The saturation field of the spin-1 Heisenberg bond-alternating chain with three-site exchange

Each cell n ∈ ℤ has spins aₙ and bₙ of length 1 (ħ = 1), and

H = H₀ − h Sᶻ_total, with H₀ = Σₙ [aₙ·bₙ + 0.75 bₙ·aₙ₊₁ − 0.25 ({aₙ·bₙ, bₙ·aₙ₊₁} + {bₙ·aₙ₊₁, aₙ₊₁·bₙ₊₁})],

where braces are an anticommutator. Bracket h_sat, the least h at which the polarized state is a ground state.

Bounds and percentage ranges are rounded outwards (lower ends down, upper ends up). Excesses come from the printed numbers.

The polarized state has ⟨H₀⟩ = 1 + 0.75 × 1 − 2 × 0.25 × 2 = 0.75 per cell. A magnon (one spin lowered by a step) of momentum k costs an eigenvalue of h + T, where the Hermitian matrix T has

T_aa = −0.25 − 0.5 cos k, T_bb = −0.25 − 0.5 cos k, T_ab = 0.5 + 0.25 e^(−ik).

With u = cos k, det(h + T) = h² − uh − 0.5h + 0.25u² − 0.25. This is h(h − 1.5) at k = 0 and h(h + 0.5) at k = π. Over all k, the largest root in h occurs at k = 0. Below it a magnon lowers the energy, so h_sat ≥ h₁ = 1.5, where det(h + T) = 0.25(u − 5)(u − 1).

N magnons that change H₀ by E prove h_sat ≥ −E/N. A site named twice is lowered twice. On Bloch sums of the magnon pairs a₁a₁, a₁b₁, b₁b₁ and b₁a₂ with momentum 0, H₀ changes by [[−1.5, 1, 0, 0.75], [1, −0.5, 1, −1], [0, 1, −1.5, 0.75], [0.75, −1, 0.75, −0.75]], with lowest level at most −3.3155, so h_sat ≥ 1.6577, above h₁. Each row below limits the span from the first magnon to the last, in sites ordered a₁, b₁, a₂, …, which cramps the larger N.

N | greatest span | states | momentum | mean span | h_sat ≥ | above h₁?
2 | 48 | 98 | 0 | 1.1 | 2.1507 | yes
3 | 24 | 648 | 0 | 2.6 | 2.2750 | yes
4 | 12 | 860 | 0 | 3.9 | 2.3645 | yes
5 | 8 | 756 | 0 | 5.1 | 2.4081 | yes
6 | 6 | 432 | 0 | 5.1 | 2.2950 | yes

A matrix-product state of bond dimension 16 has ⟨H₀⟩ ≤ −3.23692 and ⟨Sᶻ⟩ ≥ 0.49018 per cell, which gives h_sat ≥ (0.75 + 3.23692)/(2 − 0.49018) ≥ 2.6406.

From above, H is the sum of the translates of

K = (1/2) (a₁·b₁ + a₂·b₂) + (3/4) b₁·a₂ − (1/4) ({a₁·b₁, b₁·a₂} + {b₁·a₂, a₂·b₂}) − h[(1/2) (aᶻ₁ + aᶻ₂ + bᶻ₁ + bᶻ₂)],

whose polarized state lies below all its states with 1, 2, 3 and 4 magnons beyond h ≈ 1.618, 3.244, 3.278 and 2.653 respectively (no larger number needs more than the highest of these), so h_sat ≤ 3.278. Longer runs of sites, and added terms that cancel between translates, give these upper bounds:

best cluster tried of each length | equal shares | best terms added | excess over 2.6406 | time
a₁…b₂ | 3.278 | 2.796 | 5.9% | 0.1 s
a₁…a₃ | 3.075 | 2.719 | 3.0% | 0.3 s
a₁…b₃ | 3.048 | 2.692 | 1.9% | 2 s

So 2.6406 ≤ h_sat ≤ 2.692, which exceeds h₁ by 76.0 to 79.5%. The lower bound comes from the matrix-product state, and the upper from the row a₁…b₃, by separate certificates that are not printed.